Linear HeHHe⁴⁺ along a magnetic field of 2.4e8 T

Nuclei of charges 2, 1 and 2 are fixed on the z axis at −0.3, 0 and 0.3, at distances r₁, r₂ and r₃ from the electron. In atomic units the nonrelativistic electron has H = ½(p + A)² − 500 − 2/r₁ − 1/r₂ − 2/r₃, with A = 500(−y, x, 0), so B = 1000, and the lowest Landau level is at 0. In the 3D continuum, enclose E, the lowest level with L_z = 0.

Bounds, including those on constants and percentages, are rounded outwards (lower ones down, upper ones up), as are the least and greatest depths. Gaps and percentages come from the printed numbers.

A share 0.21 of p²/2 holds the united charge's level n = 1 at −12.5/0.21, and lowers the Landau level by 500(1 − √0.79) ≈ 55.6, so E ≥ −116.

The Landau level n costs 1000n. Let Vₙ(z) be the attraction's element between levels 0 and n. A unit charge at the origin has V₀ = √500·g, with ζ = √500·|z| and g = √π exp(ζ²) erfc ζ. That peaks at √(500π) ≤ 39.7, where (Vₙ/V₀)² = 1/4, 9/64 and 25/256 for n = 1, 2, 3, and falls as 1/|z| − 0.001/|z|³. On n ≥ 1, a computed matrix norm gives 1/r ≤ 1.61n√B, so the attraction uses at most 5·1.61/√1000 ≤ 0.26 of those levels' cost. Completing the square on them puts E between the lowest levels of the 1D wells V₀ (of all the nuclei) and
  W = V₀ + Y/0.74,  Y = Σ Vₙχₙ over all n ≥ 1.
Freezing z gives χₙ = Vₙ/(1000n), and Schur's test allows the smoothed χₙ = (1000n + ½p_z²)⁻¹Vₙ. The table's Y is summed from unrounded Vₙ.
z | axial attraction | V₀ | V₁ | V₂ | frozen Y | smoothed Y
0 | ∞ | 52.8 | 20.0 | 15 | 0.70 | 0.35
0.15 | 24.4 | 23.6 | 0.730 | 0.070 | 5.4e-4 | 7.2e-4
0.3 | ∞ | 85.9 | 39.7 | 30 | 2.8 | 1.4
0.31 | 207 | 69.1 | 24.5 | 16 | 0.81 | 0.63
0.32 | 106 | 57.3 | 15.8 | 8.5 | 0.30 | 0.30
0.34 | 56.1 | 42.4 | 7.25 | 2.8 | 0.057 | 0.078
0.38 | 30.6 | 27.7 | 2.13 | 0.47 | 0.0047 | 0.0074
0.5 | 14.5 | 14.3 | 0.230 | 0.014 | 5.3e-5 | 6.3e-5
1.1 | 4.84 | 4.83 | 0.00534 | 2.1e-5 | 2.9e-8 | 2.9e-8

The nodes of u″ = −q²u, q² = 2(depth + ε), count the levels below ε. Take ε = −38.5 with the frozen W's greatest depth in each step, and ε = −26.1 with V₀'s least. Start from u′(0) = 0, by symmetry, and carry q and u′/u unrounded.
z | greatest | q | final u′/u | least | q | final u′/u
0 to 0.03 | 53.8 | 5.53 | −0.927 | 34.6 | 4.12 | −0.513
0.03 to 0.08 | 34.7 | 2.76i | −0.575 | 25.2 | 1.34i | −0.434
0.08 to 0.2 | 27.3 | 4.73i | 1.98 | 23.3 | 2.37i | 0.232
0.2 to 0.24 | 35.6 | 2.41i | 2.05 | 27.2 | 1.48 | 0.143
0.24 to 0.27 | 50 | 4.80 | 1.28 | 35.4 | 4.31 | −0.416
0.27 to 0.29 | 70.7 | 8.02 | −0.0227 | 49.7 | 6.87 | −1.38
0.29 to 0.31 | 89.7 | 10.1 | −2.10 | 69 | 9.26 | −3.20
0.31 to 0.33 | 70.3 | 7.97 | −3.53 | 48.7 | 6.72 | −4.40
0.33 to 0.36 | 49.1 | 4.60 | −4.67 | 33.4 | 3.82 | −5.57
0.36 to 0.42 | 33.6 | 3.13i | −5.66 | 20.8 | 3.26i | −7.39
Beyond 0.42 the depths 20.9 and 0 add a node if u′/u < −5.93 and −7.22. With 0 and 1 nodes in z > 0, −38.5 ≤ E ≤ −26.1.

With fine steps, and χ₁ to χ_N smoothed and used in the trial f(z)(|0⟩ + Σχₙ|n⟩):
N | lower | upper | gap/binding | seconds
0 | −31.65 | −31.44 | 0.67% | 0.6
1 | −31.613 | −31.522 | 0.29% | 0.6
3 | −31.604 | −31.543 | 0.19% | 0.6
10 | −31.600 | −31.551 | 0.16% | 0.6
40 | −31.600 | −31.552 | 0.15% | 0.6
Relative gaps use the electron's binding energy at the best upper bound, 31.552, or about 859 eV. The adiabatic approximation, which keeps V₀ alone, has its level between −31.448 and −31.446. So the fine steps account for a gap of at most 0.0064%, and that approximation misses between 0.32% and 0.49% of the binding. The binding energy is overstated 3.7 times by the shared kinetic energy.

The adiabatic state has ⟨V₀⟩ ≈ 35.1 and √⟨z²⟩ ≈ 0.264 (uncertified), and rms distance from the axis √(2/1000) ≈ 0.0447.

At spacing R the nuclei repel with 6/R:
R | E from | to | total from | to
0.075 | −56.60 | −56.43 | 23.40 | 23.57
0.15 | −44.16 | −44.08 | −4.16 | −4.08
0.225 | −36.49 | −36.43 | −9.83 | −9.76
0.3 | −31.60 | −31.55 | −11.60 | −11.55
0.45 | −26.32 | −26.26 | −12.99 | −12.92
0.6 | −24.09 | −24.03 | −14.09 | −14.03
1.2 | −22.00 | −21.94 | −17.00 | −16.94
These points don't bracket a minimum. A lone He⁺ with L_z = 0 has its lowest level between −20.29 and −20.26, below every total here.